Zero-point isotope shift between ¹⁶O¹⁹F⁻ and ¹⁸O¹⁹F⁻

The ¹Σ⁺ state of ¹⁶O¹⁹F⁻, not rotating, is modelled in cm⁻¹ on the whole line by

H = −7.00793 d²/dx² + V, V = 21670y² − 100y³ + 700y⁴ − 400y⁵, y = 1 − e⁻ˣ < 1.

Here x = 1.9(r − 1.522) for a bond length r in Å, and the reduced mass 8.68388 u gives the kinetic coefficient K = 7.00793. V was fitted to CCSD(T)/def2-TZVPPD energies from 1.28 to 1.96 Å (rms error 4 cm⁻¹ about its unrounded minimum) and made to keep a single well outside that range; the rounded numbers define H.

For ¹⁸O¹⁹F⁻ (reduced mass 9.24264 u) V is the same and K = 6.58427. With E(K) the lowest eigenvalue, bound Δ = E(7.00793) − E(6.58427), and the rms spread of r in ¹⁶O¹⁹F⁻. All claims are about this model, not about experiment.

Bounds, including derived ones and any figure marked "at least", are rounded outwards (lower ones down, upper ones up). Percentages of Δ come from the printed bounds, and ⟨V⟩ is the printed upper bound less the kinetic energy.

Sturm's theorem gives V ≥ 21677(y − 2×10⁻⁵)² − 0.05, a Morse curve, so at each K used below

E(K) ≥ 0.99998√(21677K) − K/4 − 0.05.

This is 387.947 for ¹⁶O¹⁹F⁻ and 376.088 for ¹⁸O¹⁹F⁻. The state exp(−px − be⁻ˣ) has kinetic energy Kp/2. For ¹⁶O¹⁹F⁻, p = 55.2 and b = 55.7 give 193.418868 and ⟨V⟩ ≈ 194.685817, so E ≤ 388.104685, with energy variance 0.4999. For ¹⁸O¹⁹F⁻, p = 56.9 and b = 57.4 give 187.322482 and ⟨V⟩ ≈ 188.915205, so E ≤ 376.237687, with energy variance 0.3703. From V ≥ 21700y² − 2, the next levels are at least 1152.1 and 1117.1. Temple's inequality subtracts 0.4999/764.00 and 0.3703/740.86, leaving the lower bounds 388.104029 and 376.237186.

Subtracting gives 11.70 ≤ Δ ≤ 12.02 with the Morse bound. But H is linear in K, so E(K) is concave, and the slope Δ/0.42366 lies between those of chords reaching a distance h further out on either side, to fictitious masses. Errors in E are then multiplied by 0.42366/h, while curvature costs more as h grows. With h = 0.3, the Morse formula gives E(7.30793) ≥ 396.127 and E(6.28427) ≥ 367.457, so

(396.127 − 388.104685)/0.3 ≤ Δ/0.42366 ≤ (376.237687 − 367.457)/0.3, or 11.3 ≤ Δ ≤ 12.5.

The table repeats this with three grades of bound on E, each also calculated at the fictitious masses. The last multiplies the trial state by a sextic in y (6 ms per mass), which gives [388.1043199, 388.1043200] and [376.2374611, 376.2374613] for the two real ones.

Δ from | Morse | Temple | Temple, 7 functions
subtraction | [11.70, 12.02] | [11.8663, 11.8675] | [11.8668586, 11.8668589]
h = 3 | [10.6, 14.0] | [10.6, 13.9] | [10.6, 13.9]
h = 1 | [11.2, 12.7] | [11.2, 12.6] | [11.2, 12.6]
h = 0.3 | [11.3, 12.5] | [11.55, 12.20] | [11.55, 12.20]
h = 0.07 | [10.6, 13.0] | [11.65, 12.10] | [11.65, 12.09]
h = 0.01 | [5, 19] | [11.65, 12.09] | [11.67, 12.07]

With the Morse bound, subtraction (2.7% of Δ) beats the best chords (10%, at h = 0.3). With Temple's, subtraction (0.010% of Δ) beats the best chords (3.7%, at h = 0.01). With 7 functions, subtraction (2.5×10⁻⁶% of Δ) beats the best chords (3.4%, at h = 0.01). The table's best ends give 11.8668586 ≤ Δ ≤ 11.8668589 cm⁻¹. The harmonic rule √21670·(√7.00793 − √6.58427) = 11.96299 is too high by at least 0.096; less the Morse term 0.42366/4 it is 11.85708, too low by at least 0.0097.

The slope dE/dK is ⟨−d²/dx²⟩. Chords to K = 7.00793 ± 0.007, with 11 functions, put it between 27.5699 and 27.5839, so Heisenberg's inequality gives Var x ≥ 1/(4·27.5839). In the other direction, the sum rule Σₙ(Eₙ − E₀)|x₀ₙ|² = 7.00793 gives Var x ≤ 7.00793/(E₁ − E₀). From V ≥ 21700y² − 2, E₂ ≥ 1904, and Lehmann's method with 10 functions proves E₁ − E₀ ≥ 765.931. Dividing by the scale 1.9 Å⁻¹, the rms spread of r in ¹⁶O¹⁹F⁻ lies in [5.010, 5.035] pm. A grid solution has 5.023 pm, with 0.92% of the sum rule beyond n = 1 (both uncertified). The harmonic value 4.9907 pm is too low by at least 0.019 pm.

Gaps and ratios use the printed bounds unless stated. Intermediate decimals and uncertified values are each rounded from full precision.